Quantum Max Cut on a graph with 7 vertices and 17 edges

On 7 qubits, hᵢⱼ = (1 − SWAPᵢⱼ)/2 projects on a singlet. Bound the top eigenvalue λ of Σ hᵢⱼ over the 17 edges 1–2, 1–4, 2–3, 2–4, 2–5, 2–6, 2–7, 3–4, 3–5, 3–6, 3–7, 4–5, 4–6, 4–7, 5–6, 5–7, 6–7.

Bounds are rounded outwards (lower ones down, upper ones up). Percentages come from the printed bounds, and the share of λ that the matching achieves is rounded down.

Any state's score bounds λ from below. A maximum cut, {1,5,6,7} | {2,3,4}, misses 2–3, 2–4, 3–4, 5–6, 5–7, 6–7, and scores 11/2 as a product state. Singlets on the matching 2–7, 3–6, 4–5 leave 1/4 on the other edges, and score 3 + 14/4 = 6.5.

From above, a star of d edges has Σh ≤ (d+1)/2, so the positive parts of 2⟨h⟩ − 1 form a fractional matching. Its dual, yᵢ + yⱼ ≥ 1 with y = 1/2 on every vertex, gives λ ≤ (17 + 3.5)/2 = 10.25.

Squares of Hermitian operators are nonnegative, and expand by h² = h and {hᵢⱼ, hᵢₖ} = (hᵢⱼ + hᵢₖ − hⱼₖ)/2. Images are under the 48 symmetries generated by (6 7), (5 6), (3 5) and (2 4).
  (7 − 2h₁₂ − 3(h₂₃ + h₂₅ + h₂₆ + h₂₇) − 4h₂₄)² ≤ 49 − 8h₁₂ − 10.5(h₂₃ + h₂₅ + h₂₆ + h₂₇) − 12h₂₄ − 4h₁₄ − 6(h₃₄ + h₄₅ + h₄₆ + h₄₇) − 4.5(h₃₅ + h₃₆ + h₃₇ + h₅₆ + h₅₇ + h₆₇) (non-edges dropped), weight 7, 2 images
  (9 − 4(h₂₃ + h₃₄) − 5(h₃₅ + h₃₆ + h₃₇))² = 81 − 18(h₂₃ + h₃₄) − 20(h₃₅ + h₃₆ + h₃₇) − 8h₂₄ − 10(h₂₅ + h₂₆ + h₂₇ + h₄₅ + h₄₆ + h₄₇) − 12.5(h₅₆ + h₅₇ + h₆₇), weight 3, 4 images
  (3 − 2(h₁₂ + h₁₄ + h₂₄))² = 9 − 6(h₁₂ + h₁₄ + h₂₄), weight 29
The weighted sum is ≥ 0, with constant 2×7×49 + 4×3×81 + 29×9 = 1919. Dropping non-edges, each coefficient of −h should reach 258:
  1–2, 1–4: 7×8 + 7×4 + 29×6 = 258
  8 edges like 2–3: 7×10.5 + 7×6 + 3×18 + 3×3×10 = 259.5
  2–4: 2×7×12 + 4×3×8 + 29×6 = 438
  3–5, 3–6, 3–7, 5–6, 5–7, 6–7: 2×7×4.5 + 2×3×20 + 2×3×12.5 = 258
So λ ≤ 1919/258 < 7.4380.

Diagonalization certifies 6.99999 ≤ λ ≤ 7.00001. Measured from the lower end, the stars are 46% off and these squares 6.3%. At level k of a hierarchy, a semidefinite program finds the best sum of squares of degree-k polynomials in Paulis or swaps:
  Pauli level 1 (5 moments): λ ≤ 8.0001, 14% off
  swap level 1 (14 moments): λ ≤ 7.1251, 1.8% off
  Pauli level 2 (14 moments): λ ≤ 7.1251, 1.8% off
  swap level 2 (21 moments): λ ≤ 7.00001, <0.001% off

Uncertified ⟨h⟩ at swap level 1 (in brackets, one of several top eigenstates, symmetrized), for one edge of each symmetry class: 0.75 (0.67) on 1–2, 0.38 (0.46) on 2–3, 0.00 (0.00) on 2–4, 0.44 (0.33) on 3–5. The relaxation puts 7.875 on the 21 pairs within {1…7}, where a total spin ≥ 1/2 allows (7 − 1)(7 + 3)/8 = 7.5. That constraint alone gives 7.00001, closing over 99% of the gap. Summed before rounding, the relaxation puts 4.125 on 2–3, 2–5, 2–6, 2–7, 3–5, 3–6, 3–7, 5–6, 5–7, 6–7, whose top eigenvalue is ≈ 4.000. That constraint with its symmetry images gives 7.0917, closing 27% of the gap.

Total spin 7/2 scores 0. For each lower total spin S, the top eigenvalue, and its bound from swap level 1 with ⟨hS²⟩ = S(S+1)⟨h⟩ imposed:
  S = 5/2, irrep [6,1], dimension 7 − 1 = 6: 3.5; bound 3.501
  S = 3/2, irrep [5,2], dimension 21 − 7 = 14: 6; bound 6.001
  S = 1/2, irrep [4,3], dimension 35 − 21 = 14: 7; bound 7.001
Only S = 1/2 has a bound reaching λ.

By the printed squares alone, the matching achieves 6.5/7.4380 ≥ 87.3% of λ.